Gap of a valence-bond solid of spin 3

An infinite chain repeats the sites A, B, of spins 3, 3. H = Σhᵢ has P(5) + 2P(6) on AB and 3P(3) + P(4) + 3P(5) + P(6) on BA, where P(J) projects two neighbours on total spin J. Bound the bulk gap Δ.

All bounds are rounded outwards (lower ones down, upper ones up). The percentage width comes from the printed bounds, as does the factor after “at least”, which is rounded down.

The ground state Ω has n = 2, 4 spin-½ singlets on AB, BA, which caps J at 4, 2, and is unique by the AKLT argument. With x = Sᵢ·Sᵢ₊₁:
AB: J = 0, 1, 2, 3, 4, 5, 6 has x = −12, −11, −9, −6, −2, 3, 9, so h = −(x + 12)(x + 11)(x + 9)(x + 6)(x + 2)(3x − 31)/2494800
BA: J = 0, 1, 2, 3, 4, 5, 6 has x = −12, −11, −9, −6, −2, 3, 9, so h = −(x + 12)(x + 11)(x + 9)(20x³ − 197x² + 84x + 576)/340200

Upper bounds. The single mode ΣuᵢSᵢᶻΩ is orthogonal to Ω. Sᵢᶻ raises a bond's total spin J by at most 1, so the bond costs K|uᵢ − uᵢ₊₁|², with K the product of the top J's probability, the mean squared matrix element and the first penalty. Correlations are ⟨SᵢᶻSⱼᶻ⟩ = (Sᵢ+1)(Sⱼ+1)/3 times −n/(n+2) for each bond between.
bond | J: probability | squared element | K | −n/(n+2)
AB | 0: 3/35, 1: 8/35, 2: 72/245, 3: 9/35, 4: 33/245 | 4 → 5: 10/9 | 22/147 | −1/2
BA | 0: 5/21, 1: 10/21, 2: 2/7 | 2 → 3: 2 | 12/7 | −2/3
For uᵢ = (−1)ⁱ a cell has energy 1096/147 and squared norm 112/3, so Δ ≤ 137/686. Optimizing a plane wave that alters Ω's matrix-product tensors on 1, 2 sites (22, 160 parameters, 0.1 s) gives Δ ≤ 0.0930, 0.0627 at a phase per cell of 0. On 1 site, waves with Sᶻ = 0, 1, 2 give 0.0930, 0.0930, 0.308.

On three sites the penalized spins of the two bonds overlap by 6j symbols. The lowest sectors of h₁ + h₂ with several states in which both bonds can be penalized:
sites | total spin | bond spins | overlaps | least nonzero level
ABA | 2 | 5 × 3,4,5 | [[√77/21,1/7,1/42]] | (E − 3)(196E³ − 980E² + 1265E − 473) = 0, E = 0.7026
ABA | 3 | 5,6 × 3,4,5,6 | [[√77/14,17√11/154,3/28,√143/924], [√91/42,3√13/154,√143/924,1/924]] | 0.3064
ABA | 4 | 5,6 × 3,4,5,6 | [[√455/42,13√429/462,23/84,√55/132], [√1001/66,√195/66,√55/132,1/132]] | 0.06343
ABA | 5 | 5,6 × 3,4,5,6 | [[0,2√11/11,1/2,√110/66], [√2002/66,3√10/22,√110/66,1/33]] | 396E⁵ − 4356E⁴ + 17257E³ − 30415E² + 24185E − 7059 = 0, E = 0.7921
ABA | 6 | 5,6 × 3,4,5,6 | [[−√14/6,1/√22,2/3,2√33/33], [√462/33,3√6/11,2√33/33,1/11]] | 33E⁴ − 363E³ + 1358E² − 1983E + 967 = 0, E = 1.061
ABA | 7 | 5,6 × 4,5,6 | [[−2√11/11,1/2,√187/22], [2√17/11,√187/22,5/22]] | 22E³ − 176E² + 417E − 295 = 0, E = 1.329
BAB has the same least levels as ABA.
Over all sectors, listed or not, the nonzero levels are at least 0.0634 on ABA and BAB. As H² ≥ Σ(hᵢ + hᵢ₊₁)² − Σhᵢ², and h² is at most its largest weight times h, H² ≥ γH holds with γ, set by BA, equal to 0.0634 + 0.0634 − 3, which is not positive.

Lower bounds. Let εₘ be the least nonzero level of m consecutive terms with open ends. Terms more than 1 apart commute, so their products are ≥ 0, and ‖h‖ ≤ 3. Squaring the block and adding its translates, as Knabe did, then gives Δ ≥ (mεₘ − 3)/(m − 1), which no length below makes positive. More flexibly, a semidefinite program makes Σᵢⱼhᵢhⱼ/(m − |i − j|) − γΣhᵢ/m + Y⊗1 − 1⊗Y ≥ 0 on the block, where Y acts on the excited states of m − 1 terms, within each total spin. Over all translates Y cancels and only distant products are missing, so H² ≥ γH and Δ ≥ γ.
m | largest matrix | εₘ ≥ | its total spin and sites | unknowns in Y | γ | seconds
2 | 7 | 0.0634 | 4, ABA | 6 | fails (≈ −1.4) | 0.07
3 | 33 | 0.0568 | 2, ABAB | 182 | fails (≈ −0.17) | 0.5
4 | 189 | 0.0617 | 4, ABABA | 5784 | 0.0269 | 46

What mattered at m = 4. Each version of that inequality is limited by a worst block state (uncertified), whose products at distance 0, 1, … add up to about the best γ, in units of its energy. With Y = 0 it has 16, 34, 34, 16% of its energy on successive terms (averaged over degenerate states), whereas Y forces equal shares, on average over where the block starts.
version | % of its energy in the leading parts of h | products by distance | γ
Y = 0 | AB(5): 56, BA(3): 29, AB(6): 11, BA(4): 3, the rest: 1 | 1.702, −2.212, 0.203, 0.014 | none
no products beyond distance 1 | AB(5): 46, BA(3): 22, BA(4): 15, AB(6): 15, the rest: 2 | 1.613, −2.091 | none
full | AB(5): 63, BA(3): 18, BA(4): 12, AB(6): 6, the rest: 1 | 1.4428, −1.6751, 0.2468, 0.0124 | 0.0269

So 0.0269 ≤ Δ ≤ 0.0627, a width of 57% of the upper bound. The bound from the best explicit u above is too high by a factor of at least 3.1.